H₆⁵⁺ as a ladder, lowest π state: a lower bound from the local energy, built term by term

An electron moves around these fixed nuclei, with positions (x, y, z) in bohr:
  1: charge 1 at (10, 5, 0)
  2: charge 1 at (10, −5, 0)
  3: charge 1 at (0, 5, 0)
  4: charge 1 at (0, −5, 0)
  5: charge 1 at (−10, 5, 0)
  6: charge 1 at (−10, −5, 0)
E is the lowest level that is odd in z. In atomic units, without the constant repulsion between the nuclei, H = −∇²/2 + V, where V is the sum over the nuclei of −(charge)/(distance from the nucleus). The lowest such state is χ = z times a positive function, as it has no nodes beyond those that its symmetry forces. Since ∇²χ = 0, ∇²(χf) = χΔf, where Δf = ∇²f + 2∇χ·∇f/χ.
A variational calculation with many Gaussians gives E ≈ −0.5715 (computed). The task is to prove a lower bound without a basis set.

Terms that are alike share a coefficient, and are written as sums:
  Σ is over all the nuclei
  Σ_A is over nuclei 1, 2, 5 and 6
  Σ_B is over nuclei 3 and 4
  Σ_K is over the pairs (1, 2) and (5, 6), 10 apart
  Σ_L is over the pairs (1, 3), (2, 4), (5, 3) and (6, 4), 10 apart
  Σ_M is over the pair (3, 4), 10 apart
  Σ_N is over the pairs (1, 4), (2, 3), (5, 4) and (6, 3), 14 apart
  Σ_U is over the triples (1, 3, 4), (2, 4, 3), (5, 3, 4) and (6, 4, 3)
Inside a sum, a, b and d are the electron's distances from the first, second and third nucleus. So |∇a| = 1 and Δa = 4/a, and c = ∇a·∇b is the cosine of the angle between the directions to the two nuclei. Also r² = x² + y² + z².

The local energy of φ = χ exp(−S) is
  W = Hφ/φ = V + ΔS/2 − |∇S|²/2.
For any state ψ of this symmetry, integration by parts gives ⟨ψ|H − W|ψ⟩ = ∫|∇ψ − ψ∇φ/φ|²/2 ≥ 0, so E ≥ inf W (Barta's inequality). Here S must be finite inside the region. It may have cusps, but no kink across a surface, which would add a delta function to W. W is concave in the coefficients of S, so optimizing them is a convex problem with one constraint for each configuration, and only a few constraints are active. Adding a multiple of f to S changes W at the rate Δf/2 − ∇S·∇f. It can raise the best bound by at most its coefficient times the sum of these rates, weighted by the active constraints' Lagrange multipliers. Limits are for ε → 0⁺. Where W diverges, the constraint is that its leading coefficient is not negative, and the rates are those of that coefficient. The rates use the printed coefficients. Multipliers and optimized values are only computed. The multipliers add up to 1, apart from those where W diverges, and negligible ones are left out. “Proved” means that W ≥ the bound was verified for all configurations by interval arithmetic on boxes, with 1/r as a coordinate far away, and with each pole bounded through its coefficient. Proved bounds are rounded down, and the gaps and their percentages come from the bounds and E as printed.

Start with S = α Σ_A(a) + β Σ_B(a), a product of orbitals on all the nuclei. W's poles at the nuclei must not be negative, so α ≥ 1/2 and β ≥ 1/2. But far away all the ∇a are parallel, so |∇S|² tends to at least 9, and the best bound is only −9/2. S needs each cusp only near its own nucleus.

Each new term comes from a scan of simple ones, with additive constants sized from the variational calculation. Every candidate in turn is added, with all the coefficients roughly optimized, and one is picked by how close its bound comes to the computed E, with a penalty for a long formula. The other candidates shown are sampled afterwards, favouring those that gain, but leaving out any that beat it or nearly tie. Pairs of the candidates shown are tried too, though some may be skipped. A pair is kept only if it looks clearly better than those tried that include the term picked and have no tiny coefficient. The search also tries dropping a term that it added earlier, or changing any additive constant in it. These tries are reported only when they are adopted.

Round 1. About 180 candidates are tried for a term γf, including these:
  f = ln(0.5 Σ_A(exp(−0.25a)) + Σ_B(exp(−0.25a))).
  f = Σ_L((a − b)²), Δf = Σ_L(20 − 8a/b − 8b/a − 4c).
  f = Σ_B(√(50 + a²)), Δf = Σ_B(5/√(50 + a²) − a²/((50 + a²)√(50 + a²))).
  f = Σ_N(a/(5 + b)), Δf = Σ_N(4/(a(5 + b)) − 4a/(b(5 + b)²) − 2c/(5 + b)² + 2a/(5 + b)³).
  f = Σ_B(a²/(10 + a)), Δf = Σ_B(10/(10 + a) − 8a/(10 + a)² + 2a²/(10 + a)³).
  f = Σ_N(1/(50 + ab)), Δf = Σ_N(−4a/(b(50 + ab)²) − 4b/(a(50 + ab)²) − 2c/(50 + ab)² + 2a²/(50 + ab)³ + 2b²/(50 + ab)³ + 4abc/(50 + ab)³).
  f = Σ_N((a − b)²/(a + b)²), Δf = Σ_N(8(a − b)/(a(a + b)²) − 8(a − b)/(b(a + b)²) + 4(1 − c)/(a + b)² − 8(a − b)²/(a(a + b)³) − 8(a − b)²/(b(a + b)³) + 12(1 + c)(a − b)²/(a + b)⁴).
With all the coefficients optimized again:
  f | best γ | bound
  ln(0.5 Σ_A(exp(−0.25a)) + Σ_B(exp(−0.25a))) | −2.5 | −0.581
  Σ_L((a − b)²) | −0.017 | −0.770
  Σ_B(√(50 + a²)) | −1.9 | −0.679
  Σ_N(a/(5 + b)) | −1.9 | −0.762
  Σ_B(a²/(10 + a)) | −2.3 | −0.686
  Σ_N(1/(50 + ab)) | −170 | −0.664
  Σ_N((a − b)²/(a + b)²) | −2.0 | −0.657
Keep ln(0.5 Σ_A(exp(−0.25a)) + Σ_B(exp(−0.25a))), so that S = α Σ_A(a) + β Σ_B(a) + γ ln(0.5 Σ_A(exp(−0.25a)) + Σ_B(exp(−0.25a))).
With γ = −2.48, β = 0.017 and α = 0.035, E ≥ −0.5813 is proved, which leaves a gap of 0.0098 to the computed E.
At the optimum, the active constraints are:
  (1) (0, 3, 3.7), 4.2 from nucleus 3: multiplier 0.87
  (2) (0, 7.4, 0), 2.4 from nucleus 3: multiplier 0.1
  (3) (10.7, 5.5, 0), 0.86 from nucleus 1: multiplier 0.03

Round 2. About 180 candidates are tried for a term δf, including these:
  f = Σ_U(ln(a² + b² + d²)).
  f = Σ_N(a/(5 + b)).
  f = Σ_B(ln(5 + a)), Δf = Σ_B(4/(a(5 + a)) − 1/(5 + a)²).
  f = Σ_B(√(50 + a²)).
With all the coefficients optimized again:
  f | rates at (1), (2), (3) | weighted sum | best δ | bound
  Σ_U(ln(a² + b² + d²)) | 0.0321, −0.206, −0.286 | −0.0013 | no gain (meaning under about 1% of what is left to gain)
  Σ_N(a/(5 + b)) | 0.037, −0.11, 0.090 | 0.024 | 0.062 | −0.5803
  Σ_B(ln(5 + a)) | −0.0020, −0.018, −0.062 | −0.0054 | −0.60 | −0.5786
  Σ_B(√(50 + a²)) | 0.11, −0.32, −0.89 | 0.037 | 0.12 | −0.5778
Keep Σ_B(√(50 + a²)), so that S = α Σ_A(a) + β Σ_B(a) + γ ln(0.5 Σ_A(exp(−0.25a)) + Σ_B(exp(−0.25a))) + δ Σ_B(√(50 + a²)).
With δ = 0.12, γ = −2.7, β = −0.064 and α = 0.019, E ≥ −0.578 is proved, which leaves a gap of 0.0065.
At the optimum, the active constraints are:
  (1) (2.7, 0, 3.5), 6.7 from nuclei 3 and 4: multiplier 0.72
  (2) (0, 2.6, 4.8), 5.4 from nucleus 3: multiplier 0.17
  (3) (0, 6.1, 0), 1.1 from nucleus 3: multiplier 0.06
  (4) (12.2, 6, 0), 2.4 from nucleus 1: multiplier 0.05

Round 3. About 170 candidates are tried for a term ηf, including these:
  f = ln(2 Σ_A(exp(−0.5a)) + Σ_B(exp(−0.5a))).
  f = y²/(20 + r²)², Δf = 2/(20 + r²)² − 36y²/(20 + r²)³ + 24r²y²/(20 + r²)⁴.
  f = y²/√(5 + r²), Δf = −9y²/((5 + r²)√(5 + r²)) + 3r²y²/((5 + r²)²√(5 + r²)) + 2/√(5 + r²).
  f = ln(Σ(exp(−0.5a))), for which, with m for the sum, ∇m = Σ((−0.5 exp(−0.5a))∇a), Δm = Σ((0.25 − 2/a) exp(−0.5a)) and Δf = Δm/m − |∇m|²/m².
One more from the sample is left out, because its weighted sum of rates is unreliable.
With all the coefficients optimized again:
  f | rates at (1), (2), (3), (4) | weighted sum | best η | bound
  ln(2 Σ_A(exp(−0.5a)) + Σ_B(exp(−0.5a))) | 0.054, 0.091, −0.55, −0.012 | 0.021 | 0.13 | −0.5767
  y²/(20 + r²)² | 0.00064, 0.00036, −0.0010, 0.000072 | 0.00047 | 4.4 | −0.5763
  y²/√(5 + r²) | 0.20, 0.14, −0.95, −0.13 | 0.10 | 0.0073 | −0.5774
  ln(Σ(exp(−0.5a))) | 0.056, 0.084, −0.56, −0.011 | 0.020 | 0.15 | −0.5769
Keep y²/(20 + r²)², so that S = α Σ_A(a) + β Σ_B(a) + γ ln(0.5 Σ_A(exp(−0.25a)) + Σ_B(exp(−0.25a))) + δ Σ_B(√(50 + a²)) + ηy²/(20 + r²)².
With η = 4.4, δ = 0.14, γ = −2.74, β = −0.07 and α = 0.009, E ≥ −0.5766 is proved, which leaves a gap of 0.0051.
At the optimum, the active constraints are:
  (1) (2.4, 2.3, 3.9), 5.3 from nucleus 3: multiplier 0.8
  (2) (0, 2.4, 0), 2.6 from nucleus 3: multiplier 0.09
  (3) (12.2, 5.9, 0), 2.4 from nucleus 1: multiplier 0.07
  (4) (0, 6.1, 0), 1.1 from nucleus 3: multiplier 0.04

Round 4. About 170 candidates are tried for a term ζf, including these:
  f = Σ_L(ln(20 + ab)), Δf = Σ_L(4a/(b(20 + ab)) + 4b/(a(20 + ab)) + 2c/(20 + ab) − a²/(20 + ab)² − b²/(20 + ab)² − 2abc/(20 + ab)²).
  f = Σ_U(abd/(a + b + d)²).
  f = Σ_N(ln(50 + (a − b)²)), Δf = Σ_N(8(a − b)/(a(50 + (a − b)²)) − 8(a − b)/(b(50 + (a − b)²)) + 4(1 − c)/(50 + (a − b)²) + 8(a − b)²(c − 1)/(50 + (a − b)²)²).
  f = Σ_L(ln(50 + ab)), Δf = Σ_L(4a/(b(50 + ab)) + 4b/(a(50 + ab)) + 2c/(50 + ab) − a²/(50 + ab)² − b²/(50 + ab)² − 2abc/(50 + ab)²).
With all the coefficients optimized again:
  f | rates at (1), (2), (3), (4) | weighted sum | best ζ | bound
  Σ_L(ln(20 + ab)) | −0.034, 0.34, −0.24, 0.55 | 0.0086 | no gain
  Σ_U(abd/(a + b + d)²) | −0.055, 0.24, −0.21, 0.90 | −0.0011 | no gain
  Σ_N(ln(50 + (a − b)²)) | 0.059, −0.091, −0.080, −0.33 | 0.020 | 0.035 | −0.5756
  Σ_L(ln(50 + ab)) | −0.017, 0.25, −0.20, 0.27 | 0.0057 | 0.037 | −0.5762
Keep Σ_N(ln(50 + (a − b)²)), so that S = α Σ_A(a) + β Σ_B(a) + γ ln(0.5 Σ_A(exp(−0.25a)) + Σ_B(exp(−0.25a))) + δ Σ_B(√(50 + a²)) + ηy²/(20 + r²)² + ζ Σ_N(ln(50 + (a − b)²)).
With ζ = 0.035, η = 3, δ = 0.16, γ = −2.845, β = −0.087 and α = 0.0044, E ≥ −0.5758 is proved, which leaves a gap of 0.0043.
At the optimum, the active constraints with the largest multipliers are:
  (1) (2.8, 2.3, 0), 3.9 from nucleus 3: multiplier 0.324
  (2) (0, 0.8, 5.3), 6.8 from nucleus 3: multiplier 0.3
  (3) (2.4, 2.2, 3.9), 5.4 from nucleus 3: multiplier 0.16
  (4) (0, 7.8, 0), 2.8 from nucleus 3: multiplier 0.11

Round 5. About 170 candidates are tried for a term κf, including these:
  f = Σ_L((a − b)⁴), Δf = Σ_L(16(a − b)³/a − 16(a − b)³/b + 24(1 − c)(a − b)²).
  f = ln(Σ(exp(−0.4a))), for which, with m for the sum, ∇m = Σ((−0.4 exp(−0.4a))∇a), Δm = Σ((0.16 − 1.6/a) exp(−0.4a)) and Δf = Δm/m − |∇m|²/m².
  f = Σ_L((a − b)³), Δf = Σ_L(−12a²/b + 48a + 12b²/a − 48b − 12ac + 12bc).
  f = Σ_K(ab/(a + b)), Δf = Σ_K(4a/(b(a + b)) + 4b/(a(a + b)) + 2c/(a + b) − 2a(3 + c)/(a + b)² − 2b(3 + c)/(a + b)² + 4ab(1 + c)/(a + b)³).
With all the coefficients optimized again:
  f | best κ | bound
  Σ_L((a − b)⁴) | −0.0000058 | −0.5751
  ln(Σ(exp(−0.4a))) | 0.44 | −0.5742
  Σ_L((a − b)³) | no gain
  Σ_K(ab/(a + b)) | no gain
Keep ln(Σ(exp(−0.4a))), so that S = α Σ_A(a) + β Σ_B(a) + γ ln(0.5 Σ_A(exp(−0.25a)) + Σ_B(exp(−0.25a))) + δ Σ_B(√(50 + a²)) + ηy²/(20 + r²)² + ζ Σ_N(ln(50 + (a − b)²)) + κ ln(Σ(exp(−0.4a))).
With κ = 0.44, ζ = 0.07, η = −0.5, δ = 0.19, γ = −3.86, β = −0.1267 and α = −0.0084, E ≥ −0.5744 is proved, which leaves a gap of 0.0029.
At the optimum, the active constraints are:
  (1) (2.4, 3.6, 3.8), 4.7 from nucleus 3: multiplier 0.448
  (2) (0, 2.2, 2.5), 3.8 from nucleus 3: multiplier 0.37
  (3) (12.9, 5.3, 0), 2.9 from nucleus 1: multiplier 0.11
  (4) (5.4, 2.3, 1.5), 5.5 from nucleus 1: multiplier 0.07
  (5) (0, 2, 0.6), 3.1 from nucleus 3: multiplier 0.002
  (6) (ε, 5, 0), on nucleus 3: εW → 2β − 0.419γ − 0.453ζ − 0.753κ − 1 (to three digits), multiplier 0.0095

Round 6. The term y²/(20 + r²)² now adds little, as the others alone can reach −0.57429.
Drop it, so that S = α Σ_A(a) + β Σ_B(a) + γ ln(0.5 Σ_A(exp(−0.25a)) + Σ_B(exp(−0.25a))) + δ Σ_B(√(50 + a²)) + ζ Σ_N(ln(50 + (a − b)²)) + κ ln(Σ(exp(−0.4a))).
With κ = 0.4, ζ = 0.062, δ = 0.18, γ = −3.73, β = −0.116 and α = −0.0062, E ≥ −0.5744 is proved, which leaves a gap of 0.0029.
At the optimum, the active constraints are:
  (1) (2.24, 3.39, 3.54), 4.5 from nucleus 3: multiplier 0.706
  (2) (0, 2.1, 0), 2.9 from nucleus 3: multiplier 0.17
  (3) (12.8, 5.3, 0), 2.8 from nucleus 1: multiplier 0.12
  (4) (5.4, 2.1, 0.9), 5.5 from nucleus 1: multiplier 0.004

Round 7. About 160 candidates are tried for a term ηf, including these:
  f = Σ_L((a − b)⁴).
  f = Σ_B(ln(50 + a²)), Δf = Σ_B(10/(50 + a²) − 4a²/(50 + a²)²).
  f = Σ_N(ln(50 + ab)), Δf = Σ_N(4a/(b(50 + ab)) + 4b/(a(50 + ab)) + 2c/(50 + ab) − a²/(50 + ab)² − b²/(50 + ab)² − 2abc/(50 + ab)²).
  f = Σ_M((a − b)⁴), Δf = Σ_M(16(a − b)³/a − 16(a − b)³/b + 24(1 − c)(a − b)²).
  f = Σ_N(1/(a + b)), Δf = Σ_N(−4/(a(a + b)²) − 4/(b(a + b)²) + 4(1 + c)/(a + b)³).
  f = Σ_B(ln(1 + a)), Δf = Σ_B(4/(a(1 + a)) − 1/(1 + a)²).
  f = ln(2 Σ_A(exp(−0.4a)) + Σ_B(exp(−0.4a))).
With all the coefficients optimized again:
  f | rates at (1), (2), (3), (4) | weighted sum | best η | bound
  Σ_L((a − b)⁴) | 180, −160, −2900, −960 | −250 | −0.0000028 | −0.57379
  Σ_B(ln(50 + a²)) | −0.00054, 0.13, −0.14, 0.019 | 0.0050 | 0.026 | −0.57420
  Σ_N(ln(50 + ab)) | −0.0228, 0.213, −0.217, 0.0561 | −0.0057 | −0.015 | −0.57424
  Σ_M((a − b)⁴) | 250, 430, 36, 74 | 250 | 0.00000050 | −0.57418
  Σ_N(1/(a + b)) | 0.00077, −0.0097, 0.0058, −0.0042 | −0.00043 | −0.38 | −0.57420
  Σ_B(ln(1 + a)) | −0.0248, 0.143, −0.0820, 0.00221 | −0.0030 | no gain
  ln(2 Σ_A(exp(−0.4a)) + Σ_B(exp(−0.4a))) | 0.028, −0.11, 0.034, −0.087 | 0.0048 | 0.058 | −0.57418
Keep Σ_L((a − b)⁴), so that S = α Σ_A(a) + β Σ_B(a) + γ ln(0.5 Σ_A(exp(−0.25a)) + Σ_B(exp(−0.25a))) + δ Σ_B(√(50 + a²)) + ζ Σ_N(ln(50 + (a − b)²)) + κ ln(Σ(exp(−0.4a))) + η Σ_L((a − b)⁴).
With η = −0.000003, κ = 0.3, ζ = 0.053, δ = 0.23, γ = −3.514, β = −0.1344 and α = −0.0166, E ≥ −0.5739 is proved, which leaves a gap of 0.0024.

So far, S = −0.0166 Σ_A(a) − 0.1344 Σ_B(a) − 3.514 ln(0.5 Σ_A(exp(−0.25a)) + Σ_B(exp(−0.25a))) + 0.23 Σ_B(√(50 + a²)) + 0.053 Σ_N(ln(50 + (a − b)²)) + 0.3 ln(Σ(exp(−0.4a))) − 0.000003 Σ_L((a − b)⁴)
gives E ≥ −0.5739. The gap is 0.42% of the binding energy, −E.

The search went further. Those steps are left out, as each gained little or was not proved, but they did lead to a better bound. The best one proved is E ≥ −0.57362, which leaves a gap of 0.0021, and comes from
  S = −0.011 Σ_A(a) − 0.1342 Σ_B(a) − 3.86 ln(0.5 Σ_A(exp(−0.25a)) + Σ_B(exp(−0.25a))) + 0.213 Σ_B(√(50 + a²)) + 0.05 Σ_N(ln(50 + (a − b)²)) + 0.6 ln(Σ(exp(−0.4a))) − 0.000003 Σ_L((a − b)⁴) − 0.07 ln(1.5 Σ_A(exp(−0.6a)) + Σ_B(exp(−0.6a))).